Bounds on the magnetization curve of the spin-1/2 Heisenberg antiferromagnet on a bond-depleted simple cubic lattice, J = (1, 1, 1)

Spins 1/2 sit on an infinite simple cubic lattice with 1/3 of its bonds removed. Its 3D cell has two sites (A, B), and A(1,0,0) is A shifted by (1,0,0) cells. Each cell's four bonds form three symmetry classes:
class 1, J₁ = 1: A–A(1,0,0) (making chains)
class 2, J₂ = 1: A–B(0,1,0), A–B(0,0,1) (making chains)
class 3, J₃ = 1: A–B (making dimers)
H = Σ J Sᵢ·Sⱼ − h Σ Sᶻᵢ counts each bond once, with ħ = 1. Bound the ground-state energy per site e at every h ≥ 0, and the field h* at which all spins become polarized.

Decimal bounds and ranges are rounded outwards (lower ends down, upper ends up). Gaps come from the rounded bounds.

Let c₁, c₂, c₃ be the mean of ⟨S·S⟩ over each class, and m that of ⟨Sᶻ⟩, which by site letter is m = (1/2)m(A) + (1/2)m(B). Then e = (1/2)c₁ + c₂ + (1/2)c₃ − hm. A piece with total spin T has Tᶻ ≤ T, so any rising line under its levels, plotted against T, is an operator inequality in Tᶻ. Averaged over the piece's symmetry copies, it holds for these means in any state. S₁, S₂, … are a piece's spins as listed, and a sum of spins shares its letter with its quantum number.

The bond A–A(1,0,0) has levels −3/4, 1/4 at T = 0, 1, so c₁ ≥ max[−3/4, 2m(A) − 3/4].
The bond A–B(0,1,0) likewise gives c₂ ≥ max[−3/4, m(A) + m(B) − 3/4].
The bond A–B likewise gives c₃ ≥ max[−3/4, m(A) + m(B) − 3/4].
(a) On the five-arm star {A, B, A(1,0,0), A(−1,0,0), B(0,1,0), B(0,0,1)}, K = S₂+…+S₆ and T = S₁+K give S₁·K = (1/2)T(T+1) − (1/2)K(K+1) − 3/8. Its lowest level for each T is −3/4, −5/4, −7/4, 5/4 at T = 0, 1, 2, 3, and Tᶻ averages to 3m(A) + 3m(B). So
  2c₁ + 2c₂ + c₃ ≥ max[−7/4, 9m(A) + 9m(B) − 31/4].
(b) On the two-arm star {A, B(0,1,0), B(0,0,1)}, K = S₂+S₃ and T = S₁+K give S₁·K = (1/2)T(T+1) − (1/2)K(K+1) − 3/8. Its lowest level for each T is −1, 1/2 at T = 1/2, 3/2, and Tᶻ averages to m(A) + 2m(B). So
  2c₂ ≥ max[−1, (3/2)m(A) + 3m(B) − 7/4].
(c) The two-arm star {A, B, B(0,1,0)} has the levels of (b), and Tᶻ averages to m(A) + 2m(B). So
  c₂ + c₃ ≥ max[−1, (3/2)m(A) + 3m(B) − 7/4].

Minimizing e under these, with c₁ ≤ 1/4, c₂ ≤ 1/4, c₃ ≤ 1/4, |m(A)| ≤ 1/2 and |m(B)| ≤ 1/2, gives a broken line:
h | optimal c₁, c₂, c₃ | optimal m(A), m(B) | e ≥
0 to 3/2 | −1/8, −1/2, −1/2 | 5/16, −1/16 | −13/16 − (1/8)h
3/2 to 13/3 | −31/68, −19/68, −19/68 | 5/34, 11/34 | −11/17 − (4/17)h
above 13/3 | 1/4, 1/4, 1/4 | 1/2, 1/2 | 1/2 − (1/2)h
As e is concave in h, and its slope is at least −1/2, only the corners need proof, each by a positive combination of the inequalities:
  h = 0: e = (1/4)(2c₁ + 2c₂ + c₃) + (1/4)c₂ + (1/4)(c₂ + c₃) ≥ −7/16 − 1/8 − 1/4 = −13/16
  h = 3/2: e = (1/2)(c₂ − m(A) − m(B)) + (1/4)(c₃ − m(A) − m(B)) + (1/4)(2c₁ + 2c₂ + c₃) ≥ −3/8 − 3/16 − 7/16 = −1
  h = 13/3: e = (1/2)(c₁ − 2m(A)) + (1/6)(c₃ − m(A) − m(B)) + (1/6)(4c₂ − 3m(A) − 6m(B)) + (1/6)(2c₂ + 2c₃ − 3m(A) − 6m(B)) ≥ −3/8 − 1/8 − 7/12 − 7/12 = −5/3

Trial states give upper bounds. In the cone state the spins have azimuth 0° at A, 180° at B, advancing by 180°, 0° and 0° per cell along the axes, and one polar angle θ. So e ≤ −(1/2) sin²θ + (1/2) cos²θ − (1/2)h cos θ, which is least at cos θ = (1/4)h, up to 1.
State 1 has all spins up: c₁ = 1/4, c₂ = 1/4, c₃ = 1/4 and m = 1/2, so e ≤ 1/2 − (1/2)h.

The pieces are added one at a time below. Gaps are relative to 0.500, the size of the trial energy at h = 0. The last column is what the inequalities allow once e is at most the trial energy, before that is rounded.
h | e ≥ from bonds | with (a) | with (b) | with (c) | e ≤ | gap | m over its saturated value
0 | −1.500 | −1.000 | −0.875 | −0.813 | −0.500 (cone) | 63% | ≤ 0.54
1 | −1.500 | −1.000 | −0.938 | −0.938 | −0.562 (cone) | 75% | ≤ 0.67
2 | −1.500 | −1.143 | −1.118 | −1.118 | −0.750 (cone) | 74% | ≤ 0.79
3 | −1.500 | −1.429 | −1.353 | −1.353 | −1.062 (cone) | 58% | 0.16 to 0.91
4 | −1.750 | −1.715 | −1.616 | −1.589 | −1.500 (state 1) | 18% | 0.40 to 1.00

Above h = 13/3 the lower bound equals the polarized state's energy, so h* ≤ 13/3. The cone is lower than that state up to h = 4. Small tilts εu, with u = 2, −1 on A, B and reversed with each step along the first axis, do better. As Σ(uᵢ − uⱼ)² is 16, 18 and 9 by class, they change a cell's energy by ε²/2 times hΣSᵢuᵢ² − ΣJSᵢSⱼ(uᵢ − uⱼ)² = (5/2)h − 43/4, which is negative for h < 43/10. So 4.300 ≤ h* ≤ 4.334.